A ground-state bootstrap for a spin-½ chain of period two with YXY and Z terms

Each cell n ∈ ℤ has two spins ½, with Pauli matrices (Xₙ, Yₙ, Zₙ) and (X′ₙ, Y′ₙ, Z′ₙ), and

H = Σₙ [−Y′ₙXₙ₊₁Y′ₙ₊₁ − 0.5 (Z′ₙ + Zₙ)].

Without a trial state, bound ⟨Z′ₙ⟩ and the energy per cell, e, in every translation-invariant ground state.

Bounds are rounded outwards (lower ones down, upper ones up). Widths and percentages come from the printed bounds.

A ground state is stationary and no local operator A can lower its energy, so ⟨[H, A]⟩ = 0 and ⟨A†[H, A]⟩ ≥ 0. For example,

[H, Xₙ] = 2i(−0.5Yₙ),
[H, Zₙ] = 2i(Y′ₙ₋₁YₙY′ₙ),
[H, X′ₙ] = 2i(−0.5Y′ₙ + Y′ₙ₋₁XₙZ′ₙ + Z′ₙXₙ₊₁Y′ₙ₊₁),
[H, Z′ₙ] = 2i(−Y′ₙ₋₁XₙX′ₙ − X′ₙXₙ₊₁Y′ₙ₊₁).

A semidefinite program over locally translation-invariant density matrices on five spins (ordered 1, 1′, 2, …) gives only ⟨Z′ₙ⟩ ≥ −1. Each line adds one equation, or the real part of one inequality, rescaled and with its strings translated to the origin. It was picked for its gain and brevity, from up to 12 violated ones tried at that step. Its value at the previous optimum and the program's new bound follow.
- A = X₁Y′₁ + Y₁X′₁ + iY₁Y′₁: ⟨5Z₁ + 5Z′₁ − 4Z₁Z′₁ + 4Y′₁X₂Y′₂⟩ ≥ 4 (was −5.00), and still ⟨Z′ₙ⟩ ≥ −1.
- A = 2Y′₁ − iZ₁X′₁ + Z₁Y′₁: ⟨2Z₁ − 3Z′₁ − 2Z₁Z′₁ − 2Y′₁X₂Y′₂⟩ ≤ −1 (was 7.00), and now ⟨Z′ₙ⟩ ≥ −0.178.
- A = X′₁ + 3iY′₁: ⟨5Z′₁ + 2Y′₁X₂Y′₂⟩ ≥ 3 (was 1.07), and now ⟨Z′ₙ⟩ ≥ 0.208.
- A = 2X₁ + iY₁: ⟨5Z₁ + 2Y′₁X₂Y′₂⟩ ≥ 4 (was 1.96), and now ⟨Z′ₙ⟩ ≥ 0.241.

Starting afresh from ⟨Z′ₙ⟩ ≤ 1:
- A = X₂ + iY₂ + iZ′₁Y₂: ⟨3Z₁ − 2Z′₁ + 2Z′₁Z₂ + 4Y′₁X₂Y′₂⟩ ≥ 2 (was −2.00), and still ⟨Z′ₙ⟩ ≤ 1.
- A = Z₁X′₁X₂Y′₂: ⟨2Z₁Z′₁ + Z₁X′₁X₂X′₂ − Z₁X′₁Y₂Y′₂ − Z₁Y′₁X₂Y′₂⟩ = 0 (was 1.64), and now ⟨Z′ₙ⟩ ≤ 0.862.
- A = 2X₁ + iY₁ + iY₁Z′₁: ⟨3Z₁ − 2Z′₁ + Z₁Z′₁ + 2Y′₁X₂Y′₂⟩ ≥ 2 (was 0.66), and now ⟨Z′ₙ⟩ ≤ 0.760.
- A = Y₁ − 2iX₁Z′₁ + 2Y₁Z′₁: ⟨9Z₁ − 4Z′₁ + 4Z₁Z′₁ + 26Y′₁X₂Y′₂ − 8Y′₁Y₂X′₂ − 16Z₁Y′₁X₂Y′₂⟩ ≥ 8 (was 1.68), and now ⟨Z′ₙ⟩ ≤ 0.757.

Starting afresh from e ≤ 1.341:
- A = 2X′₁X₂ + 2iY′₁X₂ − Y′₁Y₂: ⟨13Z₁ + 13Z′₁ − 12Z′₁Z₂ + 8X′₁Y₂Y′₂ + 18Y′₁X₂Y′₂⟩ ≥ 12 (was −41.38), and now e ≤ 0.001.
- A = Y′₁X₂X′₂Z₃: ⟨2Z′₁Z₂ + X′₁X₂X′₂Z₃ − Y′₁X₂Y′₂Z₃ − Y′₁Y₂X′₂Z₃⟩ = 0 (was −2.00), and now e ≤ −0.034.
- A = 2X₂ + 2iY₂ + Z′₁X₂: ⟨9Z₁ − 4Z′₁ + 4Z′₁Z₂ − 8X′₁Y₂Y′₂ + 12Y′₁X₂Y′₂⟩ ≥ 8 (was −9.34), and now e ≤ −0.313.

The state may be averaged over complex conjugation and over the Pauli strings that commute with H, which settles many equations. With the remaining ones that fit the window (for single strings A within it), and the inequalities of all A on k adjacent spins, the bounds are as follows. Widths are those of e, relative to the estimate |e| ≈ 1.32757 from the trial state below.

spins | k | equations | ⟨Z′ₙ⟩ | e | width / |e| | time
4 | 1 | 2 | 0.273 to 0.757 | −1.341 to −0.952 | 29% | 0.07 s
5 | 2 | 4 | 0.307 to 0.686 | −1.341 to −1.094 | 19% | 0.1 s
6 | 3 | 24 | 0.6226 to 0.6254 (unconverged) | −1.3292 to −1.3272 (unconverged) | 0.15% | 0.6 s
7 | 4 | 48 | 0.6200 to 0.6272 (unconverged) | −1.3310 to −1.3252 (unconverged) | 0.44% | 4 s

A matrix-product state of bond dimension 8 has ⟨Z′ₙ⟩ = 0.6230 and proves e ≤ −1.32757. On seven spins:

conditions | ⟨Z′ₙ⟩
equations only | −0.778 to 0.778
equations, k = 1 | 0.279 to 0.661
equations, k = 2 | 0.314 to 0.643
equations, k = 3 | 0.6226 to 0.6261 (unconverged)
equations, k = 4 | 0.6200 to 0.6272 (unconverged)
e ≤ −1.32757 only | 0.584 to 0.665
equations, k = 4, e ≤ −1.32757 | 0.6218 to 0.6267 (unconverged)

Without a trial state, the best bounds are 0.6226 ≤ ⟨Z′ₙ⟩ ≤ 0.6254 and −1.3292 ≤ e ≤ −1.3272. They come from the first table's row for six spins. The programs' certificates are not printed.